Density-matrix conditions for a 10-site piece of the triangular lattice in the Hubbard model

The sites, with one orbital each, lie on a triangular grid:

 1   2       3
   4   5   6   7   8
         9      10

The 14 nearest-neighbour bonds are 1–2, 4–5–6–7–8, 1–4, 2–4, 2–5, 3–6, 3–7, 5–9, 6–9, 7–10 and 8–10. The Hamiltonian is H = −Σ tᵢⱼhᵢⱼ + U Σ nᵢ↑nᵢ↓, where hᵢⱼ = Σσ (c†ᵢσ cⱼσ + h.c.) hops along a bond. The hopping tᵢⱼ is 0.5 on 5–6, and 1 on the other bonds, with U = 3.

We bound E₀, the lowest energy of this finite lattice model with 10 electrons and any spin, by minimizing ⟨H⟩ under conditions that every two-electron density matrix obeys. The dual solutions are verified in interval arithmetic.

Bounds are rounded outwards (lower ones down, upper ones up, after a tiny safety margin that can shift even round values). Gaps, gains and their percentages come from the printed numbers.

The one-electron levels are −2.864, −2.488, −1.383, −0.524, 0.497, 1 (twice), 1.312, 1.668 and 1.781, so 10 free electrons close a shell below a gap of 0.503. The best determinant found, which breaks spin symmetry with |n↑ − n↓| up to 0.74, gives E₀ ≤ −6.237 and a Lanczos vector of spin 0 over 63,504 determinants gives E₀ ≤ −7.288, a correlation energy of 1.051.

Averaged over spin rotations and the four permutations of the sites that preserve H, the one- and two-electron density matrices have 1331 distinct entries, which fix ⟨H⟩ and are tied by ⟨Σnᵢ⟩ = 10 and ⟨c†c(Σnᵢ − 10)⟩ = 0. Condition D asks for ⟨A†A⟩ ≥ 0 for every combination A of products cc, which gives blocks of 55 singlet and 45 triplet pairs. Alone, it lets all 45 electron pairs take the ground state of two electrons with the one-body terms divided by 9. That energy is at least −0.6004 for a singlet and −0.5947 for a triplet, so E₀ ≥ 45×(−0.6004) = −27.0180. This puts 7.43 electrons in one orbital.

Q does the same for c†c†, and G for c†c less a constant, with 100 charge and 100 spin operators. T1 and T2 ask for ⟨A†A + AA†⟩ ≥ 0 with A made of ccc or of c†cc, in which three-electron terms cancel; T2 has 1000 spin-½ and 450 spin-3/2 operators. Symmetry splits the blocks further.

conditions | largest block | seconds | E₀ ≥ | gap/correlation energy
DQ | 38 | 1.2 | −9.493 | 210%
DG | 66 | 2.2 | −8.044 | 72%
DQG | 66 | 2.6 | −7.827 | 51%
DQG + T1 | 184 | 8.9 | −7.556 | 25%
DQG + T2 terms within a bond | 68 | 3.0 | −7.824 | 51%
DQG + T2 terms on any two sites | 182 | 5.0 | −7.699 | 39%
DQG + T1 + T2 | 560 | 140 | −7.396 | 10%

The optima found violate the missing conditions by these lowest eigenvalues, for A with a unit vector of coefficients over distinct products of spin orbitals.

optimum | Q (singlet, triplet) | G (charge, spin) | T1 (spin ½, 3/2) | T2 (spin ½, 3/2)
D | −3.9, −3.9 | −17, −30 | −4.0, −4.0 | −30, −30
DQ | imposed | −0.34, −0.41 | −0.14, −0.065 | −0.55, −0.47
DG | −0.062, −0.020 | imposed | −0.077, −0.037 | −0.11, −0.047
DQG | imposed | imposed | −0.048, −0.038 | −0.074, −0.044
DQG + T1 | imposed | imposed | imposed | −0.028, −0.027

A most violated T2 operator at the DQG optimum has 1%, 64% and 35% of its weight on one, two and three sites. Of the 0.431 that T1 and T2 gain together, T1 alone brings 63% and T2 within bonds 1%. Taking one block out of DQG lowers its unrounded bound by 0.284 for G's spin block, 0.151 for D's singlets, 0.127 for Q's singlets, 0.051 for G's charge block and 0.016 for Q's triplets, and by under 0.001 for D's triplets. Some of the uncertified optimal moments compare with the symmetry-averaged trial state's as follows.

moment | DQ | DQG | all five | trial state
⟨n₁⟩ | 1.042 | 1.053 | 1.036 | 0.982
⟨n₂⟩ | 0.999 | 1.010 | 1.057 | 1.109
⟨n₃⟩ | 1.012 | 1.022 | 1.020 | 1.021
⟨n₅⟩ | 1.028 | 1.020 | 1.030 | 1.038
⟨n₆⟩ | 0.979 | 0.966 | 0.973 | 0.978
⟨n₁↑n₁↓⟩ | 0.077 | 0.111 | 0.114 | 0.085
⟨n₂↑n₂↓⟩ | 0.061 | 0.112 | 0.146 | 0.167
⟨n₃↑n₃↓⟩ | 0.080 | 0.129 | 0.147 | 0.158
⟨n₅↑n₅↓⟩ | 0.091 | 0.139 | 0.162 | 0.171
⟨n₆↑n₆↓⟩ | 0.068 | 0.120 | 0.147 | 0.160
⟨h₁₂⟩ | 0.826 | 0.776 | 0.797 | 0.837
⟨h₂₄⟩ | 0.682 | 0.645 | 0.475 | 0.217
⟨h₂₅⟩ | 0.726 | 0.756 | 0.790 | 0.844
⟨h₃₆⟩ | 0.928 | 0.930 | 0.850 | 0.775
⟨h₃₇⟩ | 1.134 | 1.033 | 1.164 | 1.297
⟨S₁·S₂⟩ | −0.352 | −0.199 | −0.237 | −0.370
⟨S₂·S₄⟩ | −0.260 | −0.068 | 0.025 | 0.144
⟨S₂·S₅⟩ | −0.229 | −0.157 | −0.188 | −0.267
⟨S₃·S₆⟩ | −0.370 | −0.185 | −0.118 | −0.073
natural occupation 4 | 1.871 | 1.811 | 1.806 | 1.836
natural occupation 5 | 1.002 | 0.979 | 0.994 | 1.000
natural occupation 6 | 0.658 | 0.688 | 0.819 | 0.988
natural occupation 7 | 0.395 | 0.400 | 0.260 | 0.135

As U varies, the first three rungs give these lower bounds.

U | best determinant | trial spin | E₀ ≤ | DQ | DG | DQG | last gap/correlation energy
−4 | −25.364 | 0 | −26.890 | −180.001 | −27.531 | −27.222 | 22%
1 | −10.835 | 0 | −10.983 | −11.454 | −11.083 | −11.020 | 25%
2 | −8.393 | 0 | −8.877 | −10.287 | −9.351 | −9.178 | 62%
4 | −4.815 | 0 | −6.041 | −8.873 | −7.009 | −6.769 | 59%
8 | −2.482 | 0 | −3.445 | −7.223 | −4.462 | −4.243 | 83%
16 | −1.248 | 0 | −1.808 | −5.462 | −2.446 | −2.343 | 96%